Onsager's lower bound for the curium atom

The curium atom has 96 electrons and a fixed nucleus, with H = Σᵢ(−½∇ᵢ² − 96/rᵢ) + W (continuum, nonrelativistic, atomic units), where W sums 1/rᵢⱼ over 4560 pairs. Bound its lowest energy E by replacing W with a one-electron potential.

Bounds are rounded outwards (lower ones down, upper ones up). Gaps and percentages come from the printed numbers.

The Hartree–Fock determinant [Rn] 5f⁹ 7s ⁷H° gives E ≤ −28392. Its repulsion, 10624, is a spherical Hartree energy of 11087 less X = 463 for exchange and self-interaction. Dropping W leaves hydrogenic shells with 2, 8, 18, 32 and 36 electrons, so E ≥ −96²(2/2 + 8/8 + 18/18 + 32/32 + 36/50) ≥ −43500.

Smear each electron into a unit cloud ∝ exp(−|x − xᵢ|²/s²). By Newton's theorem two clouds repel by at most 1/rᵢⱼ, and the 96 clouds minus any screening charge σ have positive Coulomb energy, a square that we drop. If σ is a sum of Gaussians with charges q and radii a,

W ≥ Σᵢu(rᵢ) − D,  u(r) = Σq erf(r/√(a² + s²))/r − 1/(√(2π)s),  D = ΣΣqq′/√(π(a² + a′²)).

The electrons are now independent, so E is at least the sum of the 96 lowest levels of −½∇² − 96/r + u, less D. One Gaussian, with q = 72.5, a = 0.22 and s = 0.057, makes u = 72.5 erf(r/√0.051649)/r − 1/(0.057√(2π)) and D = 72.5²/(0.22√(2π)) ≤ 9531.55. Sturm counts bound the levels from below, per electron: 1s² −4255.80, 2s² −809.28, 2p⁶ −806.41, 3s² −205.70, 3p⁶ −200.38, 3d¹⁰ −189.12, 4s² −58.50, 4p⁶ −53.89, 4d¹⁰ −44.02, 5s² −31.13, 5p⁶ −29.35, 4f¹⁴ −27.96, 5d¹⁰ −25.86, 6s² −21.26, 5f¹⁴ −20.61, 6p² −20.41, so E ≥ −20614.32 − 9531.55 ≥ −30146.

Mean radii run from 0.016 to 5.9, so let each electron take, at each r, the allowed s that makes u largest. Each row refits the parameters (the first four rows start from the later ones), and its gap is measured from −28392.

Gaussians in σ | total charge | allowed widths | E ≥ | gap | gap/X | seconds
1 | 72.5 | 0.057 | −30146 | 1754 | 3.79 | 1
5 | 94.9 | 0.044 | −29431 | 1039 | 2.24 | 2
6 | 94.6 | 0.026, 0.098 | −29051 | 659 | 1.42 | 2
6 | 94.9 | 0.02, 0.055, 0.18 | −28951 | 559 | 1.21 | 2
1 | 70.1 | all | −29828 | 1436 | 3.10 | 0.7
2 | 84.5 | all | −29000 | 608 | 1.31 | 0.9
3 | 92 | all | −28869 | 477 | 1.03 | 2
4 | 93.9 | all | −28847 | 455 | 0.983 | 3
5 | 95.7 | all | −28844 | 452 | 0.976 | 4
6 | 95.8 | all | −28843 | 451 | 0.974 | 4

Of the first row's gap, more Gaussians alone remove 41%, free widths alone 18%, and both 74%.

With the single width 0.044, (q, a) = (5.2, 0.051), (14.2, 0.095), (34.1, 0.24), (29, 0.66), (12.4, 1.8) gives D ≤ 10406.45 and, per electron, the lower bounds 1s² −4165.75, 2s² −748.54, 2p⁶ −737.90, 3s² −193.84, 3p⁶ −184.69, 3d¹⁰ −163.93, 4s² −55.45, 4p⁶ −50.69, 4d¹⁰ −40.78, 4f¹⁴ −26.11, 5s² −18.91, 5p⁶ −16.97, 5d¹⁰ −13.33, 6s² −10.37, 6p⁶ −9.84, 7s² −9.23, 5f⁸ −9.20, so E ≥ −19024.26 − 10406.45 ≥ −29431.

The last row's (q, a) = (1.6, 0.015), (5, 0.04), (13.7, 0.096), (31.8, 0.24), (28, 0.6), (15.7, 1.4) gives D ≤ 11049.61 (the unrounded sum of self-energies near 68.1, 249, 780, 1681, 521, 70.2 and cross terms near 211, 255, 239, 84.2, 20.2, 743, 737, 263, 63.2, 1902, 712, 173, 1555, 397, 326). At a few radii, with one term for each Gaussian and the smeared electron's self-energy last, adding the terms as rounded:

r | best s | u(r) | screened charge 96 − ru
0.01 | 0.011 | 88 + 133 + 159 + 149 + 53 + 13 − 36 = 559 | 90.4
0.03 | 0.017 | 50 + 112 + 154 + 148 + 53 + 13 − 23 = 507 | 80.8
0.1 | 0.035 | 16.0 + 49.6 + 114.2 + 140.0 + 52.1 + 12.6 − 11.4 = 373.1 | 58.7
0.3 | 0.083 | 5.3 + 16.7 + 45.6 + 96.0 + 48.2 + 12.4 − 4.8 = 219.4 | 30.2
1 | 0.29 | 1.60 + 5.00 + 13.70 + 31.79 + 27.05 + 10.64 − 1.38 = 88.40 | 7.6
3 | 1.1 | 0.53 + 1.67 + 4.57 + 10.60 + 9.33 + 5.14 − 0.36 = 31.48 | 1.6
10 | 4.2 | 0.160 + 0.500 + 1.369 + 3.178 + 2.798 + 1.568 − 0.095 = 9.478 | 1.2

Its lowest levels, beside those of the bare nucleus:

subshell | electrons | −96²/2n² | level ≥ | running sum
1s | 2 | −4608 | −4064.08 | −8128.16
2s | 2 | −1152 | −716.17 | −9560.50
2p | 6 | −1152 | −695.86 | −13735.66
3s | 2 | −512 | −184.53 | −14104.72
3p | 6 | −512 | −174.10 | −15149.32
3d | 10 | −512 | −154.13 | −16690.62
4s | 2 | −288 | −47.99 | −16786.60
4p | 6 | −288 | −42.99 | −17044.54
4d | 10 | −288 | −33.51 | −17379.64
4f | 14 | −288 | −20.22 | −17662.72
5s | 2 | −184 | −10.36 | −17683.44
5p | 6 | −184 | −8.34 | −17733.48
5d | 10 | −184 | −4.71 | −17780.58
6s | 2 | −128 | −1.36 | −17783.30
6p | 6 | −128 | −0.81 | −17788.16
5f | 10 | −184 | −0.47 | −17792.86

So E ≥ −17792.86 − 11049.61 ≥ −28843, and the gap of 451 is 1.6% of the upper bound's size and 4.2% of the repulsion. Compared with the determinant, the lowest filling has 1 more in 5f, with 1 fewer in 7s. Deleting each Gaussian in turn, without refitting, costs 76, 364, 1317, 2768, 783 and 92.

Evaluating each step in the determinant splits the gap (uncertified):

source | first row | last row
smearing | 676 | 195
square: clouds about their spherical mean | 392 | 250
square: that mean minus σ | 548 | 2
the rest: orbital relaxation, mesh and rounding | 138 | 4

The hole energy, u minus the potential of σ, stands in for exchange. Per electron:

orbital | ⟨r⟩ | s there | exchange | hole energy | ratio
1s | 0.016 | 0.012 | −33.9 | −51.5 | 1.5
2s | 0.066 | 0.027 | −14.2 | −24.6 | 1.7
2p | 0.055 | 0.024 | −14.2 | −27.3 | 1.9
3s | 0.16 | 0.050 | −7.39 | −13.4 | 1.8
3p | 0.15 | 0.048 | −7.26 | −14.1 | 1.9
3d | 0.13 | 0.043 | −7.12 | −14.9 | 2.1
4s | 0.34 | 0.094 | −4.02 | −7.30 | 1.8
4p | 0.34 | 0.094 | −3.87 | −7.41 | 1.9
4d | 0.34 | 0.094 | −3.60 | −7.45 | 2.1
4f | 0.32 | 0.088 | −3.20 | −7.38 | 2.3
5s | 0.71 | 0.20 | −1.88 | −3.59 | 1.9
5p | 0.73 | 0.21 | −1.73 | −3.48 | 2.0
5d | 0.81 | 0.23 | −1.41 | −3.14 | 2.2
5f | 1.2 | 0.37 | −0.888 | −2.18 | 2.5
6s | 1.7 | 0.56 | −0.606 | −1.33 | 2.2
6p | 1.9 | 0.64 | −0.467 | −1.13 | 2.4
7s | 5.9 | 2.4 | −0.0902 | −0.247 | 2.7

Summed over the determinant's electrons, hole energies overshoot exchange by 35, 99, 131, 125, 43, 5.4 and 0.16 in shells n = 1, 2, 3, 4, 5, 6 and 7. The Thomas–Fermi energy −0.768745 × 96^(7/3) = −32440 is provably too low, and with Scott's term 96²/2 it becomes −27832, which is provably too high. The gap is 3417 times the 7s orbital's binding energy, 0.132, far too coarse for ionization energies.